Testing second-order perturbation theory for a three-term power-law potential in three dimensions

(a) A particle in three dimensions has H = −∇² + V with V = r²/20 − r/10 − 4/r (ħ²/2m = 1). E₀ is its lowest energy with angular momentum ℓ = 1. Let C be the energy through second order in P = r²/20 − r/10. First order is too high and the second-order term is negative, which suggests E₀ ≥ C. Prove or refute this.
(b) As in (a), with V = r²/20 − r/5 − 4/r and P = r²/20 − r/5.

Bounds are rounded outwards (lower ones down, upper ones up), and in the proof C is rounded towards E₀. Gaps and percentages come from the rounded numbers as printed.

(a) Writing ψ = rYf(r), with Y a spherical harmonic, makes f a radial function in 5 dimensions, with ∇²f = f″ + 4f′/r and weight r⁴.

Without P the state is φ = e^(−r), at energy −1. Averaging over the normalized φ², ⟨rⁿ⁺¹⟩/⟨rⁿ⟩ = (n + 5)/2, so ⟨r⟩ = 5/2, ⟨r²⟩ = 15/2, ⟨r³⟩ = 105/4, ⟨r⁴⟩ = 105 and ⟨r⁵⟩ = 945/2. Then the first order is ⟨r²/20 − r/10⟩ = 3/8 − 1/4 = 1/8. The correction gφ solves −∇²g + 2g′ = −r²/20 + r/10 + 1/8, and matching powers gives g = −r³/120 − r²/80. The second order is
  ⟨g(P − 1/8)⟩ = ⟨−r⁵/2400 + r⁴/4800 + 11r³/4800 + r²/640⟩ = −63/320 + 7/320 + 77/1280 + 3/256 = −33/320
so C = −1 + 1/8 − 33/320 = −313/320 < −0.978.

For real W(r), integrating ‖f′ + Wf‖² by parts gives H = A†A + U, with A = d/dr + W and U = V + div W − W², where div W = W′ + 4W/r (it is enough to treat f that vanish near r = 0). As A†A ≥ 0, E₀ ≥ inf U, and a number lies under U if the difference can be written with no negative term. With W = br + a, U = (1/20 − b²)r² − (2ab + 1/10)r + 5b − a² + (4a − 4)/r, and inf U is largest near a = 1.00 and b = 0.0547. For W = r/20 + 1,
  div W = 1/4 + 4/r and W² = r²/400 + r/10 + 1
  U = 19r²/400 − r/5 − 3/4
  U + 73/76 = 19r²/400 − r/5 + 4/19 = (19/400)(r − 40/19)² ≥ 0
so E₀ ≥ −73/76 > −0.961. That exceeds C, so the claim is true here.

Upper bound. The mean energy of any trial state is at least E₀. The state f = e^(−ar) has ⟨rⁿ⁺¹⟩/⟨rⁿ⟩ = (n + 5)/(2a), and kinetic energy a². So ⟨H⟩ = a² + 3/(8a²) − 1/(4a) − 2a, which has a minimum near a = 1.15, and a = 6/5 gives E₀ ≤ 36/25 + 25/96 − 5/24 − 12/5 = −2179/2400 < −0.907.

A more flexible state does better. Take f = (1 + r)φ with φ = e^(−3r/2), so that f′/φ = −3r/2 − 1/2. Averaging over the normalized φ², ⟨rⁿ⁺¹⟩/⟨rⁿ⟩ = (n + 5)/3, so ⟨1/r⟩ = 3/4, ⟨r⟩ = 5/3, ⟨r²⟩ = 10/3 and ⟨r⁴⟩ = 560/27. Then
  norm = ⟨r² + 2r + 1⟩ = 10/3 + 10/3 + 1 = 23/3
  kinetic = ⟨9r²/4 + 3r/2 + 1/4⟩ = 15/2 + 5/2 + 1/4 = 41/4
  potential = ⟨r⁴/20 − 3r²/20 − 41r/10 − 8 − 4/r⟩ = 28/27 − 1/2 − 41/6 − 8 − 3 = −467/27
and E₀ ≤ (41/4 − 467/27)/(23/3) = −761/828 < −0.919.

So −0.961 ≤ E₀ ≤ −0.919, a gap of 3.3% of the kinetic energy (1.29). Numerically (uncertified) E₀ ≈ −0.9220. On the same scale the lower bound misses it by 3.0%, and the upper bounds −0.907 and −0.919 by 1.2% and 0.23%. C ≈ −0.9781 lies below the numerical E₀ by 4.3% of that scale.

(b) Without P the state is φ = e^(−r), at energy −1. Averaging over the normalized φ², ⟨rⁿ⁺¹⟩/⟨rⁿ⟩ = (n + 5)/2, so ⟨r⟩ = 5/2, ⟨r²⟩ = 15/2, ⟨r³⟩ = 105/4, ⟨r⁴⟩ = 105 and ⟨r⁵⟩ = 945/2. Then the first order is ⟨r²/20 − r/5⟩ = 3/8 − 1/2 = −1/8. The correction gφ solves −∇²g + 2g′ = −r²/20 + r/5 − 1/8, and matching powers gives g = r²/80 − r³/120. The second order is
  ⟨g(P + 1/8)⟩ = ⟨−r⁵/2400 + 11r⁴/4800 − 17r³/4800 + r²/640⟩ = −63/320 + 77/320 − 119/1280 + 3/256 = −3/80
so C = −1 − 1/8 − 3/80 = −93/80 = −1.1625.

With W = kr + b + a/r, U = (1/20 − k²)r² − (2bk + 1/5)r − 2ak − b² + 5k + (−2ab + 4b − 4)/r + (3a − a²)/r², and inf U is largest near a = 0.110, b = 0.824 and k = 0.0785. For W = 2r/25 + 41/50 + 23/(200r),
  div W = 2/5 + 82/(25r) + 69/(200r²) and W² = 4r²/625 + 82r/625 + 1727/2500 + 943/(5000r) + 529/(40000r²)
  U = 109r²/2500 − 207r/625 − 727/2500 − 4543/(5000r) + 13271/(40000r²)
  r²(U + 29/25) = 109r⁴/2500 − 207r³/625 + 2173r²/2500 − 4543r/5000 + 13271/40000 = (109/2500)(r² − 414r/109 + 11/4)² + 231r²/545000 + 11r/5000 + 41/20000 ≥ 0
so E₀ ≥ −29/25 = −1.16. That exceeds C, so the claim is true here.

Upper bound. The state f = e^(−ar) has ⟨rⁿ⁺¹⟩/⟨rⁿ⟩ = (n + 5)/(2a), and kinetic energy a². So ⟨H⟩ = a² + 3/(8a²) − 1/(2a) − 2a, which has a minimum near a = 1.08, and a = 9/8 gives E₀ ≤ 81/64 + 8/27 − 4/9 − 9/4 = −1957/1728 < −1.1325.

A more flexible state does better. Take f = (1 − r/8)φ with φ = e^(−7r/8), so that f′/φ = 7r/64 − 1. Averaging over the normalized φ², ⟨rⁿ⁺¹⟩/⟨rⁿ⟩ = 4(n + 5)/7, so ⟨1/r⟩ = 7/16, ⟨r⟩ = 20/7, ⟨r²⟩ = 480/49, ⟨r³⟩ = 1920/49 and ⟨r⁴⟩ = 61440/343. Then
  norm = ⟨r²/64 − r/4 + 1⟩ = 15/98 − 5/7 + 1 = 43/98
  kinetic = ⟨49r²/4096 − 7r/32 + 1⟩ = 15/128 − 5/8 + 1 = 63/128
  potential = ⟨r⁴/1280 − r³/64 + r²/10 − 21r/80 + 1 − 4/r⟩ = 48/343 − 30/49 + 48/49 − 3/4 + 1 − 7/4 = −681/686
and E₀ ≤ (63/128 − 681/686)/(43/98) < −1.1407.

So −1.1600 ≤ E₀ ≤ −1.1407, a gap of 1.7% of the kinetic energy (1.14). Numerically (uncertified) E₀ ≈ −1.14273. On the same scale the lower bound misses it by 1.5%, and the upper bounds −1.1325 and −1.1407 by 0.90% and 0.18%. C = −1.1625 lies below the numerical E₀ by 1.7% of that scale.